Local energies of the spin-½ XYZ chain

Each site n ∈ ℤ has a spin Sₙ of length ½ (ħ = 1), and

H = Σₙ [−SˣₙSˣₙ₊₁ − 0.75 SʸₙSʸₙ₊₁ − 0.4 SᶻₙSᶻₙ₊₁].

Bound the ground-state energy per site, e, by Barta's inequality with Jastrow functions.

Bounds are rounded outwards (lower ones down, upper ones and ⟨H⟩ up). Gaps come from the printed bounds.

No off-diagonal element in the z basis is positive. The ground state is then nonnegative, so for any ψ > 0, e is an average of the local energy Hψ/ψ per site over configurations, and at least its minimum.

For ψ = 1 the local energy is −0.1625 on the repeated pattern ↑, −0.3375 on ↑↓, −67/240 on ↑↑↓ and −0.25 on ↑↑↑↓, and a search of all patterns finds nothing lower than −0.3375.

For ψ = Πₙ u^(2 SᶻₙSᶻₙ₊₁), lowering Sᶻₙ and lowering Sᶻₙ₊₁ multiplies ψ by u^(−2Sᶻₙ₋₁ − 2Sᶻₙ₊₂); lowering Sᶻₙ and raising Sᶻₙ₊₁, by u^(−2Sᶻₙ₋₁ + 2Sᶻₙ₊₂) (with the values before the move).

pattern | local energy | at u = 13/14
↑ | −0.1 − 0.0625u⁻² | −0.1725
↑↓ | 0.1 − 0.4375u² | −0.2772
↑↑↓ | −31/120 − (1/48)u² | −0.2763
↑↑↑↓ | −0.25 | −0.2500
↑↑↓↓ | −0.21875u⁻² − 0.03125u² | −0.28064

Each piece of the local energy depends on at most four consecutive spins, so a configuration is a path through overlapping words, and the lowest is a cycle. The table shows a few, including the lowest from a search of them all, the pattern ↑↑↓↓, so e ≥ −0.2807.

For ψ = Πₙ u^(2 SᶻₙSᶻₙ₊₁) v^(2 SᶻₙSᶻₙ₊₂), lowering Sᶻₙ and lowering Sᶻₙ₊₁ multiplies ψ by u^(−2Sᶻₙ₋₁ − 2Sᶻₙ₊₂) v^(−2Sᶻₙ₋₂ − 2Sᶻₙ₋₁ − 2Sᶻₙ₊₂ − 2Sᶻₙ₊₃); lowering Sᶻₙ and raising Sᶻₙ₊₁, by u^(−2Sᶻₙ₋₁ + 2Sᶻₙ₊₂) v^(−2Sᶻₙ₋₂ + 2Sᶻₙ₋₁ − 2Sᶻₙ₊₂ + 2Sᶻₙ₊₃).

pattern | local energy | at u = 17/20, v = 23/24
↑ | −0.1 − 0.0625u⁻²v⁻⁴ | −0.2026
↑↓ | 0.1 − 0.4375u²v⁻⁴ | −0.2748
↑↑↓ | 1/30 − (7/24)v² − (1/48)u² | −0.2496
↑↑↑↓ | −0.25 | −0.2500
↑↑↓↓ | −0.21875u⁻²v⁴ − 0.03125u²v⁴ | −0.2744
↑↑↑↓↓↓ | −1/30 − (7/48)u⁻² − (1/24)v² | −0.2734

With words of six spins, the search finds no cycle below the pattern ↑↓, so e ≥ −0.2748.

A matrix-product state of bond dimension 16 gives e ≤ −0.25930. Each row below optimizes one factor for every product of z components of its type and of even degree. The factors printed above were simplified, so a row of the same type can do better. A gap is the distance to −0.25930 as a fraction of |e| ≈ 0.25930.

products | factors | e ≥ | gap | some lowest patterns | ⟨H⟩ in ψ | time
pairs, distance ≤ 1 | 1 | −0.280 | 8.0% | ↑↓, ↑↑↓↓ | −0.2548 | 0.01 s
pairs, distance ≤ 2 | 2 | −0.2745 | 5.9% | ↑↓, ↑↑↓↓, ↑↑↑↓↓↓ | −0.25831 | 0.01 s
pairs, distance ≤ 3 | 3 | −0.2663 | 2.7% | ↑↓, ↑↑↑↓↓↓, ↑↑↓↑↓↓ | −0.25870 | 0.01 s
pairs, distance ≤ 4 | 4 | −0.2641 | 1.9% | ↑, ↑↓, ↑↑↓↓ | −0.25916 | 0.01 s
pairs, distance ≤ 5 | 5 | −0.2630 | 1.4% | ↑, ↑↓, ↑↑↓↓ | −0.25915 | 0.04 s
pairs, distance ≤ 6 | 6 | −0.2629 | 1.4% | ↑, ↑↓, ↑↑↓↓ | not computed | 0.2 s
degree ≤ 4, distance ≤ 5 | 15 | −0.2619 | 1.0% | ↑, ↑↓, ↑↑↓↓ | −0.25924 | 0.1 s
degree ≤ 4, distance ≤ 6 | 26 | −0.2609 | 0.62% | ↑↓, ↑↑↓↓, ↑↓↓↓↓↓↓ | not computed | 0.9 s

So local energies and that state give −0.2609 ≤ e ≤ −0.25930. The lower bound comes from the optimized factors of the row “degree ≤ 4, distance ≤ 6”, by a separate certificate that is not printed. For comparison, locally translation-invariant density matrices on seven spins give e ≥ −0.26006 (0.4 s), a gap of 0.00076, which is 2.1 times narrower than the 0.00160 of local energies. Altogether, with those density matrices, −0.26006 ≤ e ≤ −0.25930.